Two-orbital bosons with pair exchange on the triangular tube at filling 2

Each site of the infinite triangular tube (three legs, joined by a triangle of rungs at every step) holds any number of bosons a and b, with n = n_a + n_b. A site has 2 leg bonds and 2 rung bonds.
H = −Σ_leg K_ij − Σ_rung K_ij + Σ u_i, with K_ij = a_i†a_j + b_i†b_j + h.c. and u = 4.4n(n − 1) − 0.4(a†² + b†²)(a² + b²).
Bound e, the lowest energy per site at mean density ⟨n⟩ = 2.

Bounds and percentage ranges are rounded outwards (lower ends down, upper ends up). Gaps and other percentages come from the printed numbers.

Anderson's bound writes H as a sum of overlapping cluster Hamiltonians h, each at least its lowest level. A chemical potential handles the density: replacing u by v = u − 6.5n shifts e by −13. Each h conserves N = Σ n, so small N can be diagonalized (levels at or near the minimum are rounded down, to certified floors). For the tail of large N, h is bounded by a sum of one-site floors, since ±K_ij ≤ n_i + n_j, and (a†² + b†²)(a² + b²) ≤ n² gives u ≥ −4.4n + 4n².
A leg bond has h = −K₁₂ + ¼(v₁ + v₂). For N = 0…5 the lowest levels are 0, −2.625, −4.543, −5.424, −5.435, −4.364. For whole n the floor is n² − 3.725n ≥ 2n − 8.175 on each end, so h ≥ 2N − 16.35, which is at least −4.35 from N = 6 on.
A rung bond has the same h as a leg bond.
So e ≥ 13 − 5.435 − 5.435 ≥ 2.130.

Trial states bound e from above. The best Gutzwiller product of one-site states that was found has probabilities P(0), P(1), … ≈ 0.014, 0.236, 0.514, 0.210, 0.025, 0.001, <0.001, … with a condensate amplitude of 1.27. From its unrounded amplitudes, on-site energy 10.2624 and hopping −6.425 give e ≤ 3.838. Products of clusters of 2 sites, holding 1/2 of the leg bonds, give 3.798. Matrix-product states of bond dimension 2, 4 and 8 give 3.683, 3.641 and 3.598.

In the table, a cluster's bonds first have equal weights within a class, each with its share of its ends. Then each u, n and bond gets its own weight. The chemical potential is optimized for every entry. Sectors up to the listed N (lower for a row's smaller clusters) are certified one by one, on symmetric states, which hold the lowest level by Perron–Frobenius. Gaps from the reweighted bounds to 3.598 are relative to T = 6.53, the size of the hopping energy in the matrix-product state.
clusters | sites | N ≤ | states in the largest sector | e ≥ (equal) | e ≥ (reweighted) | gap | seconds
bonds | 2, 2 | 18 | 670 | 2.130 | 2.130 | 22% | 0.6
pairs of adjacent bonds of one class | 3, 3 | 10 | 1547 | 2.734 | 2.772 | 13% | 0.7
triangles + leg bonds | 3, 2 | 10 | 546 | 2.451 | 2.465 | 17% | 0.3
4-rings | 4 | 12 | 12660 | 3.004 | 3.004 | 9.1% | 1

At the optimum the 4-site cluster has N = 8, and P(n) ≈ 0.010, 0.215, 0.557, 0.202, 0.016, <0.001, …, against 0.013, 0.229, 0.526, 0.209, 0.022, 0.001, <0.001, … in the matrix-product state. Thus 3.004 ≤ e ≤ 3.598, and the Gutzwiller bound is too high by 3.6% to 13% of T.

With the hopping scaled by s, using reweighted pairs of adjacent bonds of one class:
s | e ≥ | Gutzwiller e ≤
1/4 | 6.922 | 7.201
1/2 | 5.929 | 6.719
3/4 | 4.444 | 5.383
5/4 | 1.012 | 2.188
3/2 | −0.799 | 0.471
2 | −4.518 | −3.091
As e is concave in s, the true hopping energy at s = 1 is at least (−4.518 − 3.598)/1 = −8.116 and at most (3.598 − 5.929)/0.5 = −4.662.